The magnetization curve of a spin-½ Heisenberg strip with three sites, two squares and seven pentagons per cell

Each cell n ∈ ℤ has spins aₙ, bₙ and cₙ of length ½ (ħ = 1), and

H = H₀ − h Sᶻ_total, with H₀ = Σₙ [aₙ·bₙ + aₙ·cₙ + aₙ·bₙ₊₁ + bₙ·cₙ₊₁ + cₙ·cₙ₊₁ + cₙ·aₙ₊₂].

Bound M, the ground state's Sᶻ per cell, for h ≥ 0.

Bounds on energies, M and h are rounded outwards (lower ones down, upper ones up). Widths come from the printed bounds.

Let e(h) be the ground-state energy per cell. At h = 2.4, the translates of

K = 0.1 a₂·b₂ + 0.9 a₃·b₃ + a₂·c₂ + a₂·b₃ + b₁·c₂ + c₁·c₂ + c₁·a₃ − aᶻ₂ − 1.4 aᶻ₃ − 0.9 bᶻ₁ − 0.1 bᶻ₂ − 1.4 bᶻ₃ − 1.1 cᶻ₁ − 1.3 cᶻ₂

add up to H. The lowest sectors of K begin at −2.564 for total Sᶻ = −½ (35 states), −3.014 for ½ (35), −3.0781 for 3/2 (21) and −3.070 for 5/2 (7). So e(2.4) ≥ −3.079.

Below, L ≤ e comes in the same way from clusters of up to ten spins, with the best added operator that cancels between translates. These are separate certificates, which are not printed, and L(2.4) = −2.734 improves on the bound from K. A matrix-product state with ⟨H₀⟩ ≤ ε and magnetization m (both rounded safely) gives e ≤ U = ε − hm, rounded up. Reversing all spins shows that M ≥ 0 for h > 0. A ground state at h is a trial state at h′, so (h′ − h)M ≤ U(h) − L(h′), and the best h′ on each side gives the last column. A cluster certificate proves M = 1.5 for h > 4.079.

h | ε | m | U | L | proved M
0 | −1.6635 | 0 | −1.6635 | −1.781 | within ±0.27
0.4 | −1.6424 | 0.0974 | −1.6813 | −1.804 | 0 to 0.42
0.8 | −1.5562 | 0.24 | −1.7482 | −1.878 | 0 to 0.57
1.2 | −1.3073 | 0.5 | −1.9073 | −2.011 | 0.12 to 0.65
1.6 | −1.3073 | 0.5 | −2.1073 | −2.201 | 0.28 to 0.79
2 | −0.8145 | 0.7673 | −2.3491 | −2.422 | 0.42 to 0.96
2.4 | −0.52 | 0.9012 | −2.6828 | −2.734 | 0.65 to 1.09
2.8 | −0.1923 | 1.0274 | −3.069 | −3.117 | 0.83 to 1.22
3.2 | 0.1518 | 1.1422 | −3.5032 | −3.578 | 0.96 to 1.28
3.6 | 0.5106 | 1.2478 | −3.9814 | −4.051 | 1.08 to 1.36
4 | 1.0627 | 1.392 | −4.5053 | −4.525 | 1.15 to 1.49
4.4 | 1.5 | 1.5 | −5.1 | −5.1 | 1.5

The trial states stay at m ≈ 1/2 (1/3 of saturation) from h = 1.2 to 1.6, but with U − L up to 0.1037 there, M is held only loosely. The trial state at h = 1.2 has, averaged over n, ⟨aᶻₙ⟩ = 0.078, ⟨bᶻₙ⟩ = 0.365, ⟨cᶻₙ⟩ = 0.057, ⟨aₙ·bₙ⟩ = −0.124, ⟨aₙ·cₙ⟩ = −0.302, ⟨aₙ·bₙ₊₁⟩ = −0.189, ⟨bₙ·cₙ₊₁⟩ = −0.107, ⟨cₙ·cₙ₊₁⟩ = −0.282 and ⟨cₙ·aₙ₊₂⟩ = −0.305.

At h = 1.6, the rows 0.8 and 2.4 give (−1.878 + 2.1073)/0.8 ≤ M ≤ (−2.1073 + 2.734)/0.8. That interval depends on the cluster (a run of sites in the order a₁, b₁, c₁, a₂, …) as follows.

best of up to three clusters of each length, by the sum of both L | L(0.8) | L(2.4) | M(1.6) | width, as a part of saturation | time
c₁…c₃ | −2.259 | −2.852 | 0 to 0.94 | 63% | 0.3 s
c₁…a₄ | −2.25001 | −2.809 | 0 to 0.88 | 59% | 0.5 s
b₁…a₄ | −1.958 | −2.776 | 0.18 to 0.84 | 44% | 2 s
first table (up to 10 spins) | −1.878 | −2.734 | 0.28 to 0.79 | 34% | 12 s

The rounded table can't prove an exactly flat plateau, but it limits how wide one can be. A state of magnetization M has ⟨H₀⟩ ≥ L + hM for every row of the first table. To be a ground state it must lie at or below every trial energy, which is possible only between the fields listed here for chosen values of M.

M | ⟨H₀⟩ ≥ | lowest h | highest h
0 | −1.781 | 0 | (−1.5562 + 1.781)/0.24 ≤ 0.94
1/2 | −1.401 | (−1.401 + 1.6424)/(0.5 − 0.0974) ≥ 0.59 | (−0.8145 + 1.401)/(0.7673 − 0.5) ≤ 2.20
1 | −0.317 | (−0.317 + 0.8145)/(1 − 0.7673) ≥ 2.13 | (0.1518 + 0.317)/(1.1422 − 1) ≤ 3.30